Two electrons and a fixed charge of −2 in a trap: a moment bootstrap for the energy, and which identities to add

Electrons 1 and 2 move around a fixed centre of charge −2. Their distances from it are a and b, and from each other u, and ∇ acts on the coordinates of both. A harmonic trap of frequency 2 pulls both towards the centre. E is the ground-state energy. In atomic units
  H = −∇²/2 + V, with V = 2/a + 2/b + 1/u + 2a² + 2b².
A large variational calculation gives E ≈ 12.26127 (computed). The task is to prove a lower bound without a basis set.

The configurations are |a − b| ≤ u ≤ a + b. The cosines of the triangle's angles at 1, 2 and the centre are c₁ = (a² + u² − b²)/(2au), c₂ = (b² + u² − a²)/(2bu) and c = (a² + b² − u²)/(2ab). The lowest state is unique and has no nodes, so it is a function of a, b and u that is symmetric in a and b. With Δ = ∇²,
  |∇a|² = 1, |∇b|² = 1, |∇u|² = 2, ∇a·∇b = 0, ∇a·∇u = c₁, ∇b·∇u = c₂, Δa = 2/a, Δb = 2/b, Δu = 4/u.

Let ψ be the lowest state, ⟨X⟩ the mean of X with weight |ψ|², and g = ∇ ln ψ. For any function f, ⟨f(H − E)⟩ = 0, which after integrating by parts reads
  ⟨f|g|²/2 + f(V − E) − Δf/4⟩ = 0.
For any vector field Y, integrating by parts gives
  ⟨Y·g + div Y/2⟩ = 0,
where div(h∇v) = ∇h·∇v + hΔv. Here Y and ∇f must stay bounded near the charges, have no jumps, and grow at most like a power, so that no boundary term is left. The bootstrap keeps a few of these identities, forgets that they come from a wave function, and allows any probability distribution of the configuration and of g that satisfies them. The bound is the lowest energy of any allowed distribution. An identity that this distribution already satisfies can't improve it alone. One that it violates may not either, if other distributions tie with it. To prove a bound, add the identities with multipliers, so that f and Y become sums, and κ multiplies the virial theorem, ⟨|g|²/2 − V′/2⟩ = 0, where V′ is the derivative of V with respect to a dilation, which multiplies each term by its degree in length. Completing the square in g gives
  ⟨f(V − E) − κV′/2 − Δf/4 + div Y/2 − |Y|²/(2(f + κ))⟩ ≤ 0, provided that f ≥ 0 and f + κ ≥ 0.
So if the function in these brackets is nowhere negative with E₀ in place of E, then (E − E₀)⟨f⟩ ≥ 0, and E ≥ E₀. “Proved” means that this was verified rigorously for all configurations by Bernstein subdivision. Proved bounds are rounded down, and the gaps and their percentages come from the bounds and E as printed. Limits are for ε → 0⁺, and a vanishing probability can still add to a mean that is large there. The distributions are rounded, so they meet even the kept identities only to within about 3% of their terms.

Each round scans a list of 25 simple identities for single additions, taking each f with its matching Y. It also looks for groups, by adding all the identities up to some degree and, if they gain, dropping the least useful in turn. It sets aside additions that gain too little, are numerically doubtful, or would bring more than 8 new identities or 20 in all. Of the rest it keeps the one with the largest estimate of ln(old gap/new gap)/(n + 1), even if another has a better bound. Here n is the number of identities added, and the gap is to the computed E. Any other additions shown are picked afterwards, and only if their bounds are worse and don't nearly tie. The tests on the distributions also come afterwards, and play no part in the choice.

Start with (1) and (2):
  (1) f = 1: ⟨|g|²⟩/2 + 2⟨1/a⟩ + 2⟨1/b⟩ + ⟨1/u⟩ + 2⟨a²⟩ + 2⟨b²⟩ − E = 0.
  (2) Y = ∇a + ∇b: ⟨∇a·g⟩ + ⟨∇b·g⟩ + ⟨1/a⟩ + ⟨1/b⟩ = 0.
With f = 1 and Y = ∇a + ∇b, E ≥ 9.4 is proved, which leaves a gap of 2.9 to the computed E.

Round 1. Some of the candidate identities:
  (3) Y = ∇u: ⟨∇u·g⟩ + 2⟨1/u⟩ = 0.
  (4) f = a + b: ⟨(a + b)|g|²⟩/2 − ⟨1/a⟩/2 − ⟨1/b⟩/2 + 4 + 2⟨a/b⟩ + ⟨a/u⟩ + 2⟨b/a⟩ + ⟨b/u⟩ + 2⟨a³⟩ + 2⟨a²b⟩ + 2⟨ab²⟩ + 2⟨b³⟩ − E⟨a + b⟩ = 0.
  (5) Y = a∇a + b∇b: ⟨a∇a·g⟩ + ⟨b∇b·g⟩ + 3 = 0.
  (6) Y = a∇b + b∇a: ⟨b∇a·g⟩ + ⟨a∇b·g⟩ + ⟨a/b⟩ + ⟨b/a⟩ = 0.
  (7) Y = u∇u: ⟨u∇u·g⟩ + 3 = 0.
Adding identities to those kept so far would give (computed):
  (3): E ≥ 9.65
  (4), (5) and (6): E ≥ 11.88
  (3), (4) and (5): E ≥ 12.06
  (7): E ≥ 9.53
Keep (3), (4) and (5). Leaving one of them out would give, for example (computed):
  (3) and (4) alone: E ≥ 9.65
  (3) and (5) alone: E ≥ 11.65
With f = 1 + 0.1a + 0.1b and Y = (3a − 1.435)∇a + (3b − 1.435)∇b − 0.32∇u, E ≥ 12.058 is proved, which leaves a gap of 0.20.
The allowed distribution with the lowest energy is about this one (computed), which no wave function has:
  probability 0.56 at a = 1.62, b = 0.73, u = 1.48 (66° apart as seen from the centre), with g = −2.77∇a − 0.61∇b + 0.26∇u
  probability 0.26 at a = 0.685, b = 0.685, u = 1.37 (in line on opposite sides of the centre), with g = −0.545∇a − 0.545∇b + 0.281∇u
  probability 0.18 at a = 0.94, b = 0.93, u = 1.2 (80° apart as seen from the centre), with g = −1.17∇a − 1.14∇b + 0.27∇u

Round 2. Some of the candidate identities, tested on this distribution with E = 12.058:
  (8) The virial theorem, from ⟨[H, G]⟩ = 0 for the generator G of dilations: ⟨|g|²⟩/2 + ⟨1/a⟩ + ⟨1/b⟩ + ⟨1/u⟩/2 − 2⟨a²⟩ − 2⟨b²⟩ = 0.
    Here the left side is 2.13 + 0.92 + 1.34 + 0.36 − 3.50 − 1.15 ≈ 0.10.
  (9) Y = u∇a + u∇b: ⟨u∇a·g⟩ + ⟨u∇b·g⟩ + ⟨c₁ + c₂⟩/2 + ⟨u/a⟩ + ⟨u/b⟩ = 0.
    Here the left side is −2.41 − 0.80 + 0.64 + 1.26 + 1.89 ≈ 0.58.
Adding identities to those kept so far would give (computed):
  (8): no gain (meaning under about 1% of what is left to gain)
  (9): E ≥ 12.102
Keep (9). With f = 1 + 0.114a + 0.114b and Y = (−1.64 + 3a + 0.17u)∇a + (−1.64 + 3b + 0.17u)∇b − 0.29∇u, E ≥ 12.098 is proved, which leaves a gap of 0.16.
The allowed distribution with the lowest energy is about this one (computed), which no wave function has:
  probability 0.52 at a = 1.65, b = 0.76, u = 1.87 (95° apart as seen from the centre), with g = −2.85∇a − 0.75∇b + 0.23∇u
  probability 0.33 at a = 0.87, b = 0.87, u = 1.08 (77° apart as seen from the centre), with g = −0.963∇a − 0.963∇b + 0.24∇u
  probability 0.15 at a = 0.6, b = 0.6, u = 0.84 (89° apart as seen from the centre), with g = −0.266∇a − 0.266∇b + 0.255∇u

Round 3. Some of the candidate identities, tested on this distribution with E = 12.098:
  (8) as above.
    Here the left side is 2.17 + 0.94 + 1.31 + 0.38 − 3.44 − 1.21 ≈ 0.15.
  (7) as above.
    Here the left side is −2.67 + 3.00 ≈ 0.33.
  (6) as above.
    Here the left side is −1.28 − 0.79 + 1.61 + 0.72 ≈ 0.26.
  (10) Y = a∇u + b∇u: ⟨(a + b)∇u·g⟩ + ⟨c₁ + c₂⟩/2 + 2⟨a/u⟩ + 2⟨b/u⟩ = 0.
    Here the left side is −3.52 + 0.67 + 1.66 + 1.17 ≈ −0.02.
  (11) Y = a²∇a + b²∇b: ⟨a²∇a·g⟩ + ⟨b²∇b·g⟩ + 2⟨a⟩ + 2⟨b⟩ = 0.
    Here the left side is −3.95 − 0.40 + 2.47 + 1.54 ≈ −0.34.
  (12) f = ab: ⟨ab|g|²⟩/2 − ⟨a/b⟩/2 − ⟨b/a⟩/2 + 2⟨a⟩ + ⟨ab/u⟩ + 2⟨b⟩ + 2⟨a³b⟩ + 2⟨ab³⟩ − E⟨ab⟩ = 0.
    Here the left side is 2.6 − 0.8 − 0.4 + 2.5 + 0.6 + 1.5 + 4.0 + 1.2 − 11.6 ≈ −0.4.
  (13) Y = ab∇a + ab∇b: ⟨ab∇a·g⟩ + ⟨ab∇b·g⟩ + 3⟨a⟩/2 + 3⟨b⟩/2 = 0.
    Here the left side is −1.93 − 0.63 + 1.85 + 1.16 ≈ 0.45.
  (14) Y = au∇a + bu∇b: ⟨au∇a·g⟩ + ⟨bu∇b·g⟩ + 3⟨u⟩ + ⟨ac₁⟩/2 + ⟨bc₂⟩/2 = 0.
    Here the left side is −4.49 − 0.73 + 4.36 + 0.51 + 0.21 ≈ −0.14.
Adding identities to those kept so far would give (computed):
  (8): no gain
  (6): E ≥ 12.106
  (6), (7), (8), (10), (11), (12) and (13): E ≥ 12.195
  (14): E ≥ 12.104
Keep (6), (7), (8), (10), (11), (12) and (13). Leaving one of them out would give, for example (computed):
  (6), (7), (8), (10), (11) and (12) alone: E ≥ 12.148
  (6), (7), (10), (11), (12) and (13) alone: E ≥ 12.178
With f = 1 + 0.807a + 0.807b + 0.08ab, Y = (−1.795 + 2.7a − 1.3b + 0.31u + 1.4a² + 2.3ab)∇a + (−1.795 − 1.3a + 2.7b + 0.31u + 2.3ab + 1.4b²)∇b + (−0.128 − 0.36a − 0.36b + 0.1u)∇u and κ = 0.2, E ≥ 12.192 is proved, which leaves a gap of 0.069.
The allowed distribution with the lowest energy is about this one (computed), which no wave function has:
  probability 0.353 at a = 1.21, b = 1.21, u = 1.39 (70° apart as seen from the centre), with g = −1.76∇a − 1.76∇b + 0.26∇u
  probability 0.34 at a = 0.7, b = 0.7, u = 0.94 (84° apart as seen from the centre), with g = −0.544∇a − 0.544∇b + 0.227∇u
  probability 0.25 at a = 1.59, b = 0.52, u = 2.11 (in line on opposite sides of the centre), with g = −2.67∇a − 0.16∇b + 0.23∇u
  probability 0.057 at a = 1.625, b = 1.625, u = 3.25 (in line on opposite sides of the centre), with g = −2.79∇a − 2.79∇b + 0.24∇u
  probability 0.04ε² at a = ε + ε², b = ε², u = ε (both at the centre, in line on the same side of the centre), with g = 1.5∇a + 1.5∇b + 0.11∇u

Round 4. Some of the candidate identities, tested on this distribution with E = 12.192:
  (15) Y = au∇u + bu∇u: ⟨(au + bu)∇u·g⟩ + 3⟨a⟩ + 3⟨b⟩ + ⟨u(c₁ + c₂)⟩/2 = 0.
    Here the left side is −7.62 + 3.47 + 2.66 + 1.21 ≈ −0.28.
  (16) Y = au∇b + bu∇a: ⟨bu∇a·g⟩ + ⟨au∇b·g⟩ + ⟨au/b⟩ + ⟨bu/a⟩ + ⟨ac₂⟩/2 + ⟨bc₁⟩/2 = 0.
    Here the left side is −2.48 − 1.75 + 2.61 + 1.17 + 0.45 + 0.31 ≈ 0.31.
  (17) Y = u²∇u: ⟨u²∇u·g⟩ + 4⟨u⟩ = 0.
    Here the left side is −6.82 + 6.09 ≈ −0.73.
Adding identities to those kept so far would give (computed):
  (15): E ≥ 12.196
  (16): E ≥ 12.202
  (17): E ≥ 12.199
  (16) and (17): E ≥ 12.219
Keep (16) and (17). With f = 1 + 1.762a + 1.762b + 0.25ab, Y = (−1.619 + 2.3a − 3.09b + 0.09u + 3.6a² + 5ab + 0.32bu)∇a + (−1.619 − 3.09a + 2.3b + 0.09u + 5ab + 0.32au + 3.6b²)∇b + (−0.603 − 0.77a − 0.77b + 0.72u − 0.12u²)∇u and κ = 0.5, E ≥ 12.217 is proved, which leaves a gap of 0.044.
One more round was tried, but did not end in a better proved bound.

With 15 identities, the gap is 1.5% of the first one.